Size consistency of a 2-RDM bound: two O–F σ bonds of oxygen difluoride with its F1–O and O–F3 bonds stretched to 1.55 Å, far from one C–O σ bond and two lone pairs of glycolic acid with its C3–O4 bond stretched to 2.00 Å

A. Oxygen difluoride (F₂O, SMILES FOF, with its heavy atoms numbered from the left), with its F1–O and O–F3 bonds stretched from 1.37 to 1.55 Å. We keep 4 electrons in 4 atom-centred combinations of RHF/cc-pVDZ orbitals, and freeze the other 22. They are 1 = p(F1→O), 2 = p(O→F1), 3 = p(O→F3), 4 = p(F3→O).

B. Glycolic acid (C₂H₄O₃, SMILES OCC(=O)O, with its heavy atoms numbered from the left), with its C3–O4 bond stretched from 1.20 to 2.00 Å. Its heavy atoms lie in the xy plane. We keep 6 electrons in 4 localized RHF/6-31G orbitals, and freeze the other 34. Filled in the mean field: 5 = p(O4), 6 = pz(O4), 7 = σ(C3–O4). Empty: 8 = σ*(C3–O4).

H = Σ h_pq E_pq + ½ Σ (pq|rs)(E_pq E_rs − δ_qr E_ps), where E_pq = a_p†a_q + b_p†b_q, and a and b annihilate up and down electrons. Our bounds are for this finite model, defined by these rounded integrals, with h_pq = h_qp, (pq|rs) = (qp|rs) = (rs|pq) and all others zero. All energies are in millihartree.
h11 = −1955, h22 = −2273, h33 = −2273, h44 = −1955, h55 = −3320, h66 = −3321, h77 = −2721, h88 = −3119, h12 = −253, h13 = −12, h14 = −9, h23 = −89, h24 = −12, h34 = −253, h57 = 1, h78 = 471
(11|11) = 986, (11|22) = 431, (11|33) = 359, (11|44) = 239, (22|22) = 884, (22|33) = 771, (22|44) = 359, (33|33) = 884, (33|44) = 431, (44|44) = 986, (55|55) = 760, (55|66) = 685, (55|77) = 384, (55|88) = 634, (66|66) = 761, (66|77) = 386, (66|88) = 635, (77|77) = 606, (77|88) = 473, (88|88) = 677
(12|12) = 10, (13|13) = 1, (23|23) = 54, (24|24) = 1, (34|34) = 10, (56|56) = 37, (57|57) = 10, (58|58) = 32, (67|67) = 11, (68|68) = 32, (78|78) = 128
(11|12) = −1, (11|13) = −3, (11|14) = −2, (11|23) = 9, (11|24) = 4, (11|34) = −2, (22|12) = 6, (22|13) = 3, (22|23) = 11, (22|24) = 3, (22|34) = −6, (33|12) = −6, (33|13) = 3, (33|23) = 11, (33|24) = 3, (33|34) = 6, (44|12) = −2, (44|13) = 4, (44|14) = −2, (44|23) = 9, (44|24) = −3, (44|34) = −1, (55|78) = −147, (66|78) = −146, (77|57) = −1, (77|78) = 87, (88|57) = −1, (88|78) = −109
(12|23) = 3, (12|34) = 1, (13|23) = −1, (14|23) = 1, (23|24) = −1, (23|34) = 3, (57|58) = −15, (67|68) = −15

A and B are so far apart that they don't interact, but we treat them as one system, with one electron added, so N = 11. Does the error of a lower bound add over the two, and how cheaply can we bound the energy E of the lowest doublet to within 1.5, using no density matrix that covers a whole molecule? The variational 2-RDM (two-electron reduced density matrix) lower bound, or bootstrap, is a semidefinite program. Its unknowns are the one- and two-body moments (expectation values), and it minimizes ⟨H⟩ under conditions that the true state meets. The moments that it finds, the minimizer, need not be those of any state. They can be taken real, and averaged over spin rotations, the changes of orbitals' signs that leave H unchanged and a common phase of A's orbitals. For an open shell, averaging over rotations makes the program smaller but the bound weaker. We start with the sum rules ⟨N⟩ = 11, ⟨E_pq N⟩ = 11⟨E_pq⟩ and ⟨S²⟩ = ¾, and with ⟨O†O⟩ ≥ 0 for every O that removes two electrons (the P condition), adds two (Q) or moves one (G). At each step we try further conditions, going on to larger ones, up to a limit, if none gains much. We shortlist them by their results, and from that list keep the cheapest that meets the target, or else the cheapest that gains at least two thirds as much as the best.

For orbital 1, say, α1 = a1†a1, β1 = b1†b1, α1′ = 1 − α1, n1 = E11, m1 = 2 − n1, q1 = n1 − 1, S1 is its spin, and z1, s1 and d1 project on zero, single and double occupation. A configuration lists the number of electrons in each orbital. The upper bound comes from a trial state, here the lowest doublet eigenvector, at −17379.20. Its main configurations, with their weights rounded down, are 21112220 15.3%, 11122220 15.3%, 12112220 13.3%, 11212220 13.3%, 20212220 10.0%, 12022220 10.0%. Numbers are computed in floating point unless they are called proved. Proved bounds are rounded outwards. Unproved energies and gains can be off by 1 in their last digit, as we round them so that they add up. Working uses the printed numbers, an expectation value given without working uses the unrounded moments, and a 0 may be a small number rounded.

The best way to share the electrons is A with 5 electrons and spin ½, at −6464.86, and B with 6 electrons and spin 0, at −10914.34. On each alone, P, Q and G leave gaps of 6.97 and 0.00, which add up to 6.97. H has no terms that link A and B, so equally good minimizers can differ in the moments that do, and a difference or violation there may cost no energy.

Step 1. P, Q and G give −17458.07, which leaves a gap of 78.87. We show a few of the moments, rounded, in units of 10⁻³. We mostly pick ones that differ a lot from the trial state's, or that a test below depends on.
moment | meaning | trial state | minimizer
n8 | electrons in σ*(C3–O4) of B | 66 | 573
s4 | p(F3→O) of A singly occupied | 548 | 655
m5n8 | holes in p(O4) of B times electrons in σ*(C3–O4) of B | 36 | 116
m6n8 | holes in pz(O4) of B times electrons in σ*(C3–O4) of B | 38 | 205
q1q4 | excess electrons in p(F1→O) of A times excess electrons in p(F3→O) of A | 121 | 8
S1·S2 | spin correlation of p(F1→O) of A and p(O→F1) of A | −222 | −361
E21 | an electron from p(F1→O) of A to p(O→F1) of A | 690 | 752
Against the trial state, the minimizer changes the terms of H that move no electrons by −52.8. Among the others, it saves most on moving an electron from p(F1→O) of A to p(O→F1) of A (−31.4), then an electron from p(O→F3) of A to p(F3→O) of A (−31.4).

From the trial state to the minimizer, A's mean number of electrons goes 5.0000 → 4.6036, its variance 0.0000 → 0.0073 and its squared spin 0.7500 → 0.4244. A's energy changes by −87.54, and B's by +8.67.

At each step we separately build a bound on each molecule's own energy, and may reserve a numbered test for one of them, even if other kinds of test promise more. To find the other numbered tests, we scan thousands of simple inequalities at the minimizer, and pick a few that it breaks, favouring short ones with a large estimated gain.

(1) An odd number of electrons in p(O4) of B and pz(O4) of B leaves a net spin. With Y = m5 + m6 − 2 n8 + 1 and T = S5 − S6, Y + 2Tz is odd, so its square is at least 1, and averaging over rotations gives 3Y² + 4T² ≥ 3.
⟨Y²⟩ = ⟨1 + 3 m5 + 3 m6 + 2 z5 + 2 z6 + 8 d8 + 2 m5m6 − 4 m5n8 − 4 m6n8⟩ = 1000 + 3(58) + 3(107) + 2(10) + 2(13) + 8(14) + 2(7) − 4(116) − 4(205) = 383
⟨T²⟩ = ⟨¾ s5 + ¾ s6 − 2 S5·S6⟩ = ¾(38) + ¾(80) − 2(2) = 84.5
⟨3Y² + 4T² − 3⟩ = 3(383) + 4(84.5) − 3000 = −1513, which is impossible. The trial state gives 315. Mixing in 1513/1828 ≈ 83% of the trial state would repair it, so alone it can close at most that much of the gap.

(2) X = q1 + q2 + q3 + q4, the electrons in molecule A less 4, takes integer values, so X² ≥ X.
⟨X⟩ = ⟨q1 + q2 + q3 + q4⟩ = 265 + 37 + 37 + 265 = 604
⟨X²⟩ = ⟨4 − s1 − s2 − s3 − s4 + 2 q1q2 + 2 q1q3 + 2 q1q4 + 2 q2q3 + 2 q2q4 + 2 q3q4⟩ = 4000 − 655 − 622 − 622 − 655 + 2(−216) + 2(27) + 2(8) + 2(−169) + 2(27) + 2(−216) = 368
⟨½X(X − 1)⟩ = ½(368) − ½(604) = −118, which is impossible. The trial state gives 0.

(3) Let F be the part of H on molecule A.
Diagonalizing it for each number of electrons and spin that can occur there, and rounding down to eighths, shows that F is at least: (0, 0) 0, (1, ½) −2494.5, (2, 0) −4359.125, (2, 1) −4335.75, (3, ½) −5702.5, (3, 3/2) −5400.375, (4, 0) −6536.125, (4, 1) −6243.125, (4, 2) −5942, (5, ½) −6464.875, (5, 3/2) −6120.875, (6, 0) −5867.75, (6, 1) −5902.5, (7, ½) −4760.375, (8, 0) −2964.
With X = n1 + n2 + n3 + n4 − 5, it follows that F ≥ L = −6465.125 + 71 X. This is a subsystem constraint.
As plain numbers, the minimizer has ⟨F⟩ = −6552.4 and ⟨X⟩ = −0.3964, so ⟨F − L⟩ = −6552.4 + 6465.125 − 71(−0.3964) ≈ −59.13, which is impossible. The trial state gives 0.26.

Erdahl's T1 condition is ⟨O†O + OO†⟩ ≥ 0 for any sum O of products of three annihilators. The three-body terms cancel. T2 is like T1, but for products of a creator followed by two annihilators. Braces limit O to some orbitals. Three sets in braces give the orbitals for each of O's three factors. Doublet or quartet limits O to that spin. We can ask that a few orbitals have a positive reduced density matrix, with only the electron numbers and spins that the other orbitals can complete. Its higher moments are new unknowns, shared with any other condition on those orbitals. A triangle inequality says that the probabilities of an occupation pattern on three spin orbitals and of its opposite have a nonnegative sum.
A condition's cost is its number of Lagrange multipliers: one for an equation or inequality, and r(r + 1)/2 for each spin block with r rows, which makes 6304 for P, Q and G. Its least eigenvalue is that of its matrix at the current minimizer, in the moments' units, with a row for each distinct product of operators. Its gain is the rise in the bound when we add it and solve again. A density matrix has a row for each allowed state. Higher moments are chosen to make the least eigenvalue as large as possible, even where kept conditions share them.
We usually include T1 or T2 on one whole molecule, drawn at random. To search for good orbitals for another condition, we estimate the gains of many choices, solve with up to three of the most promising, and list the best. Other candidates may just take the orbitals of a numbered test. In all we solve with 15 conditions, and list 11.
condition | cost | least eigenvalue | gain
(2) alone | 1 | – | 62.78
(1) alone | 1 | – | 13.88
(3) alone | 1 | – | 56.74
(1) for every choice of orbitals | 168 | – | 13.88
T1 on {5,6,7,8} | 220 | −43 | 5.37
quartet T2 on {1,2,3,4} | 300 | −16 | 2.72
density matrices of {1,2,3}, {2,3,4} and {3,4,8} | 312 | −2.5 | 13.81
quartet T1 on {1,2,3,4,6,7,8} | 630 | −28 | 5.35
all triangle inequalities | 1120 | −35 | 3.63
doublet T2 on {1,2,3,4}†{1,2}{1,2,3,4} | 1176 | −18 | 4.10
T2 on {1,2,3,4}†{2,3}{1,3,4} | 1200 | −16 | 4.00
We keep (2) alone, and the gap falls to 16.09.

Step 2.
moment | meaning | trial state | minimizer
n8 | electrons in σ*(C3–O4) of B | 66 | 189
s2 | p(O→F1) of A singly occupied | 546 | 580
m6m7 | holes in pz(O4) of B times holes in σ(C3–O4) of B | 0 | 34
m6n8 | holes in pz(O4) of B times electrons in σ*(C3–O4) of B | 38 | 103
E87² | a pair from σ(C3–O4) of B to σ*(C3–O4) of B | −225 | −253

A's mean number of electrons goes 5.0000 → 4.9319, its variance 0.0000 → 0.0635 and its squared spin 0.7500 → 0.7045. A's energy changes by −20.47, and B's by +4.38.

(4) An orbital that is empty or doubly occupied acts as a spin ½ (Anderson's pseudospin), which adding a pair flips. W = ¼[(n6 − 1)(n7 − 1) + (E67² + E76²)] is a product of the pseudospins of pz(O4) of B and σ(C3–O4) of B. It is ¼ or −¾ if neither is singly occupied, and otherwise 0. So W ≤ ¼(1 − s6).
⟨¼(1 − s6) − W⟩ = ⟨¼ m7 + ½ z6 − ¼ m6m7 − ½ E76²⟩ = ¼(40) + ½(10) − ¼(34) − ½(28) = −7.5, which is impossible. The trial state gives 0.8.

(5) X = n8 − m5 − m6, the electrons in p(O4) of B, pz(O4) of B and σ*(C3–O4) of B less 4, takes integer values, so X² ≥ X.
⟨X⟩ = ⟨n8 − m5 − m6⟩ = 189 − 28 − 52 = 109
⟨X²⟩ = ⟨m5 + m6 + n8 + 2 z5 + 2 z6 + 2 d8 + 2 m5m6 − 2 m5n8 − 2 m6n8⟩ = 28 + 52 + 189 + 2(9) + 2(10) + 2(32) + 2(0) − 2(55) − 2(103) = 55
⟨½X(X − 1)⟩ = ½(55) − ½(109) = −27, which is impossible. The trial state gives 13.1. So alone it can close at most 27/40.1 ≈ 67% of the gap.

(6) Let F be the part of H on molecule A.
Diagonalizing it for each number of electrons and spin that can occur there shows that F is at least: (0, 0) 0, (1, ½) −2494.5, (2, 0) −4359.125, (2, 1) −4335.75, (3, ½) −5702.5, (3, 3/2) −5400.375, (4, 0) −6536.125, (4, 1) −6243.125, (4, 2) −5942, (5, ½) −6464.875, (5, 3/2) −6120.875, (6, 0) −5867.75, (6, 1) −5902.5, (7, ½) −4760.375, (8, 0) −2964.
With X = n1 + n2 + n3 + n4 − 5 and T = S1 + S2 + S3 + S4, it follows that F ≥ L = −6539.5 + 218 X + 221 X² + 99 T².
As plain numbers, the minimizer has ⟨F⟩ = −6485.33, ⟨X⟩ = −0.0681, ⟨X²⟩ = 0.0681 and ⟨T²⟩ = 0.7045, so ⟨F − L⟩ = −6485.33 + 6539.5 − 218(−0.0681) − 221(0.0681) − 99(0.7045) ≈ −15.78, which is impossible. The trial state gives 0.39.

We solve with 17 conditions, and list 12.
condition | cost | least eigenvalue | gain
(3) alone | 1 | – | 12.34
(6) alone | 1 | – | 2.14
(4) alone | 1 | – | 0.14
(5) alone | 1 | – | 1.77
(4) for every choice of orbitals | 56 | – | 0.98
density matrix of {5,6,8} | 104 | −0.61 | 1.77
doublet T2 on {1,2,3}†{3,4}{2,3,4} | 300 | −8.1 | 0.59
quartet T2 on {1,2,3,4} | 300 | −12 | 3.25
T2 on {3,4}†{1,4}{2,3,4} | 308 | −9.5 | 1.33
quartet T1 on {1,2,3,4,5,6,7} | 630 | −0.18 | 0.00
T1 on {1,2,3,4,7} | 875 | −16 | 4.73
T2 on {1,2,3,4} | 2380 | −16 | 7.39
We keep (3) alone, and the gap falls to 3.75.

Step 3. The unit is now 10⁻⁴.
moment | meaning | trial state | minimizer
n8 | electrons in σ*(C3–O4) of B | 660 | 1345
m6m7 | holes in pz(O4) of B times holes in σ(C3–O4) of B | 0 | 220
m6n8 | holes in pz(O4) of B times electrons in σ*(C3–O4) of B | 383 | 849
S2·S3 | spin correlation of p(O→F1) of A and p(O→F3) of A | 6 | 312
E87² | a pair from σ(C3–O4) of B to σ*(C3–O4) of B | −2251 | −2515

A's mean number of electrons goes 5.0000 → 4.9775, its variance 0.0000 → 0.0220 and its squared spin 0.7500 → 0.7679. A's energy changes by −1.8577, and B's by −1.8971.

(7) This tests the amplitude for moving a pair from σ(C3–O4) of B to σ*(C3–O4) of B with the T2 operators u = b7†b6a8 and v = b8†b6a7, writing (u,v) for ⟨u†v + vu†⟩.
(u,u) = ⟨β6β7′α8 + β6′β7α8′⟩ = ⟨½ m6 − ¼ m6m7 − ¼ m6n8 + ¼ m7n8 − ⅓ S6·S7 − ⅓ S6·S8 + ⅓ S7·S8⟩ = ½(430) − ¼(220) − ¼(849) + ¼(728) − ⅓(0) − ⅓(−3) + ⅓(−17) ≈ 125
(v,v) = ⟨β6α7β8′ + β6′α7′β8⟩ = ⟨1 − ½ m6 − ½ m7 − ½ n8 + ¼ m6m7 + ¼ m6n8 + ¼ m7n8 − ⅓ S6·S7 − ⅓ S6·S8 + ⅓ S7·S8⟩ = 10000 − ½(430) − ½(375) − ½(1345) + ¼(220) + ¼(849) + ¼(728) − ⅓(0) − ⅓(−3) + ⅓(−17) ≈ 9370
(u,v) = ⟨−a8†b8†b7a7⟩ = ⟨−½ E87²⟩ = −½(−2515) = 1257.5
For O = 8u − v, (O,O) = 64(125) + 9370 − 16(1257.5) = −2750, which is impossible. The trial state gives 44.

(8) An odd number of electrons in p(O4) of B, pz(O4) of B and σ(C3–O4) of B leaves a net spin. With Y = m5 + m6 + m7 − 2 n8 + 1 and T = S5 + S6 − S7, Y + 2Tz is odd, so 3Y² + 4T² ≥ 3.
⟨Y²⟩ = ⟨1 + 3 m5 + 3 m6 + 3 m7 + 2 z5 + 2 z6 + 2 z7 + 8 d8 + 2 m5m6 + 2 m5m7 − 4 m5n8 + 2 m6m7 − 4 m6n8 − 4 m7n8⟩ = 10000 + 3(315) + 3(430) + 3(375) + 2(97) + 2(106) + 2(176) + 8(341) + 2(0) + 2(143) − 4(626) + 2(220) − 4(849) − 4(728) = 8760
⟨T²⟩ = ⟨¾ s5 + ¾ s6 + ¾ s7 + 2 S5·S6 − 2 S5·S7 − 2 S6·S7⟩ = ¾(122) + ¾(219) + ¾(24) + 2(0) − 2(0) − 2(0) ≈ 274
⟨3Y² + 4T² − 3⟩ = 3(8760) + 4(274) − 30000 = −2624, which is impossible. The trial state gives 0.1.

We solve with 12 conditions, and list 9.
condition | cost | least eigenvalue | gain
(8) alone | 1 | – | 1.82
T2 on {7,8}†{6}{7,8} | 46 | −48 | 0.16
quartet T1 on {1,2,3,4,5,6} | 210 | 163 | 0.00
T1 on {5,6,7,8} | 220 | −118 | 1.27
quartet T2 on {5,6,7,8} | 300 | −47 | 0.42
density matrices of {4,6,7}, {5,6,7} and {6,7,8} | 312 | −8.3 | 1.97
(7) for every choice of orbitals | 336 | – | 0.56
doublet T2 on {5,7,8}†{6,7,8}{5,6,7,8} | 1035 | −50 | 1.51
T2 on {1,2,3,4} | 2380 | −105 | 0.00
The last addition has cut the gain of T2 on {1,2,3,4} from 7.39 to 0.00. We keep (8) alone, and the gap falls to 1.93.

Step 4.
moment | meaning | trial state | minimizer
n8 | electrons in σ*(C3–O4) of B | 660 | 1158
z7 | σ(C3–O4) of B empty | 131 | 149
m6n8 | holes in pz(O4) of B times electrons in σ*(C3–O4) of B | 383 | 924
S2·S3 | spin correlation of p(O→F1) of A and p(O→F3) of A | 6 | 299
E87² | a pair from σ(C3–O4) of B to σ*(C3–O4) of B | −2251 | −2351
Against the trial state, the minimizer changes the terms of H that move no electrons by −30.46. Among the others, it saves most on moving a pair from σ(C3–O4) of B to σ*(C3–O4) of B (−1.28), then an electron from p(F1→O) of A to p(O→F3) of A (−0.91), then an electron from p(O→F1) of A to p(F3→O) of A (−0.91).

A's mean number of electrons goes 5.0000 → 4.9885, its variance 0.0000 → 0.0113 and its squared spin 0.7500 → 0.7724. A's energy changes by −1.08, and B's by −0.85.

(9) An odd number of electrons in p(O4) of B, pz(O4) of B and σ(C3–O4) of B leaves a net spin. With Y = m5 + m6 + m7 − 2 n8 + 1 and T = S5 + S6 + S7, Y + 2Tz is odd, so 3Y² + 4T² ≥ 3.
⟨Y²⟩ = ⟨1 + 3 m5 + 3 m6 + 3 m7 + 2 z5 + 2 z6 + 2 z7 + 8 d8 + 2 m5m6 + 2 m5m7 − 4 m5n8 + 2 m6m7 − 4 m6n8 − 4 m7n8⟩ = 10000 + 3(247) + 3(472) + 3(325) + 2(91) + 2(101) + 2(149) + 8(437) + 2(0) + 2(5) − 4(494) + 2(215) − 4(924) − 4(623) = 9586
⟨T²⟩ = ⟨¾ s5 + ¾ s6 + ¾ s7 + 2 S5·S6 + 2 S5·S7 + 2 S6·S7⟩ = ¾(66) + ¾(270) + ¾(27) + 2(0) + 2(−4) + 2(−16) ≈ 232
⟨3Y² + 4T² − 3⟩ = 3(9586) + 4(232) − 30000 = −314, which is impossible. The trial state gives 0.

(10) W = 2 S7·S8 + S6·S7 vanishes unless σ(C3–O4) of B has an unpaired electron. If only orbital 8 has one too, W ≥ −3/2, and if only 6 has, W ≥ −¾. If both have, W is ¾ in the quartet and −¾ ± ½√3 in the doublets. So, rounding down, W ≥ −(13/8) s7.
⟨(13/8) s7 + 2 S7·S8 + S6·S7⟩ = (13/8)(27) + 2(−19) + (−16) ≈ −10.1, which is impossible. The trial state gives 3.5. So alone it can close at most 10.1/13.6 ≈ 74% of the gap.

We solve with 11 conditions, and list 8.
condition | cost | least eigenvalue | gain
(9) alone | 1 | – | 0.07
(10) alone | 1 | – | 0.02
doublet T2 on {7,8}†{6}{7,8} | 36 | −52 | 0.06
T1 on {1,2,3,4} | 220 | −145 | 0.00
quartet T2 on {5,6,7,8} | 300 | −55 | 0.36
density matrices of {1,6,7}, {4,6,7}, {5,6,7} and {6,7,8} | 416 | −6.8 | 1.10
quartet T1 on {1,2,3,4,5,6,7} | 630 | 150 | 0.00
T2 on {5,6,7,8} | 2380 | −88 | 1.67
We keep the density matrices of {1,6,7}, {4,6,7}, {5,6,7} and {6,7,8}, and the gap falls to 0.83.

In place of our additions, the density matrices of {1,2,3,4} and {5,6,7,8} would treat each molecule exactly, cost 1694 and leave 0.00. Since H conserves A's number of electrons, we could also fix it with further sum rules, and take the least of the bounds for all possible numbers. For those nearest the trial state's, P, Q and G alone then give −17276.28 for 4, −17386.19 for 5 and −16460.08 for 6.

T2′ extends T2 by letting each of its two squares add its own single annihilators, on any of the same orbitals, to O.
Our four additions cost 419, and meet the target. Leaving out each addition in turn would lose 5.53, 11.92, 0.95 and 1.10. For comparison, P, Q and G would leave 42.94 with all of T1 at a cost of 15792, or 69.23 with all of T2′ at a cost of 164856.

For the member of the multiplet with Sz = S, which S₊ annihilates, instead of the average over rotations, P, Q and G alone would cost 18200 and leave an energy gap of 62.61.

For the conditions that we kept, the Lagrange multipliers write H as a constant plus terms with nonnegative expectation values (a sum-of-squares certificate, too long to print). Rounding them and the trial state, checking in exact arithmetic and rounding the result outwards proves −17380.04 ≤ E ≤ −17379.19.
Evaluating the certificate in the trial state shows where the remaining gap is, rounded so as to add up: 0.32 in G, 0.26 in (3) and 0.25 in the density matrices of {1,6,7}, {4,6,7}, {5,6,7} and {6,7,8}. The other conditions have under 0.01 each.